Five strictly correlated electrons in a harmonic wire

On a continuous line, ρ is the density of oscillator levels of unit length, occupied by 2 in n = 0, 1 in n = 1 and 2 in n = 3. Pairs at distance d repel with w = 1/d. V is the least mean repulsion of any plan, a joint distribution of the five positions with density ρ.

Bounds on the repulsion are rounded outwards (lower ones down, upper ones up), but the terms of a sum to the nearest. Gaps come from the printed numbers.

Let N(x) be the mean number to the left of x. For falling, convex w, Seidl's plan is optimal (Colombo, De Pascale and Di Marino): draw t uniformly from (0, 1), and put the electrons where N(x) = t, t + 1, t + 2, t + 3 and t + 4. It keeps the count in every interval as steady as whole numbers allow. Here the electrons' territories meet at x = −1.19, −0.39, 0.39 and 1.19.

To bound its energy, cut t into K equal slices. Since w is convex, a pair's mean repulsion in a slice is at least w at its mean distance (Jensen), and at most the chord of w there, drawn across all distances that the positions' ranges allow (w at the least, if they are unbounded). For K = 5, with the chords from unrounded positions:
t | ranges of the positions | mean positions | repulsion ≥ | ≤
0 to 0.2 | −∞ to −2.38, −1.19 to −0.95, −0.39 to −0.25, 0.39 to 0.53, 1.19 to 1.53 | −2.671, −1.064, −0.324, 0.461, 1.361 | 0.622 + 0.426 + 0.319 + 0.248 + 1.351 + 0.656 + 0.412 + 1.274 + 0.593 + 1.111 ≥ 7.01 | 7.64
0.2 to 0.4 | −2.38 to −2.08, −0.95 to −0.79, −0.25 to −0.09, 0.53 to 0.65, 1.53 to 1.82 | −2.21714, −0.86920, −0.17145, 0.58924, 1.68468 | 0.74187 + 0.48883 + 0.35633 + 0.25629 + 1.43318 + 0.68566 + 0.39156 + 1.31460 + 0.53876 + 0.91288 ≥ 7.11 | 7.34
0.4 to 0.6 | −2.08 to −1.82, −0.79 to −0.65, −0.09 to 0.09, 0.65 to 0.79, 1.82 to 2.08 | −1.95, −0.72, 0.00, 0.72, 1.95 | 0.8130 + 0.5128 + 0.3745 + 0.2564 + 1.3889 + 0.6944 + 0.3745 + 1.3889 + 0.5128 + 0.8130 ≥ 7.12 | 7.34
0.6 to 0.8 | −1.82 to −1.53, −0.65 to −0.53, 0.09 to 0.25, 0.79 to 0.95, 2.08 to 2.38 | −1.68468, −0.58924, 0.17145, 0.86920, 2.21714 | 0.91288 + 0.53876 + 0.39156 + 0.25629 + 1.31460 + 0.68566 + 0.35633 + 1.43318 + 0.48883 + 0.74187 ≥ 7.11 | 7.34
0.8 to 1 | −1.53 to −1.19, −0.53 to −0.39, 0.25 to 0.39, 0.95 to 1.19, 2.38 to ∞ | −1.361, −0.461, 0.324, 1.064, 2.671 | 1.111 + 0.593 + 0.412 + 0.248 + 1.274 + 0.656 + 0.319 + 1.351 + 0.426 + 0.622 ≥ 7.01 | 7.64

Averaging over the slices, with the last upper bound standing for V in gap/V:
K | V ≥ | V ≤ | gap/V | time
1 | 6.99 | no bound | – | 0.02 s
2 | 7.05 | 9.58 | 36% | 0.03 s
5 | 7.072 | 7.460 | 5.5% | 0.06 s
20 | 7.087 | 7.120 | 0.47% | 0.2 s
100 | 7.08895 | 7.09151 | 0.036% | 0.9 s
500 | 7.089066 | 7.089360 | 0.0041% | 5 s

The dual certificate is the Kantorovich potential u, whose slope at x is the leftward force from the other electrons when one is at x. With u(−∞) = 0, uncertified and from unrounded positions:
x | ρ | N(x) | the others | u′ | u
−3 | 0.095 | 0.022 | −1.2, −0.4, 0.4, 1.2 | 0.58 | 1.47
−2.5 | 0.43 | 0.140 | −1.0, −0.3, 0.5, 1.4 | 0.84 | 1.82
−2 | 0.79 | 0.459 | −0.7, 0.0, 0.7, 1.9 | 1.10 | 2.30
−1.5 | 0.59 | 0.821 | −0.5, 0.3, 1.0, 2.4 | 1.57 | 2.95
−1 | 0.97 | 1.154 | −2.5, −0.3, 0.5, 1.5 | 2.11 | 3.91
−0.5 | 1.6 | 1.840 | −1.5, 0.3, 1.0, 2.5 | 1.13 | 4.84
0 | 1.1 | 2.500 | −1.9, −0.7, 0.7, 1.9 | 0.00 | 4.86
0.5 | 1.6 | 3.160 | −2.5, −1.0, −0.3, 1.5 | −1.13 | 4.84
1 | 0.97 | 3.846 | −1.5, −0.5, 0.3, 2.5 | −2.11 | 3.91
1.5 | 0.59 | 4.179 | −2.4, −1.0, −0.3, 0.5 | −1.57 | 2.95
2 | 0.79 | 4.541 | −1.9, −0.7, 0.0, 0.7 | −1.10 | 2.30
2.5 | 0.43 | 4.860 | −1.4, −0.5, 0.3, 1.0 | −0.84 | 1.82
3 | 0.095 | 4.978 | −1.2, −0.4, 0.4, 1.2 | −0.58 | 1.47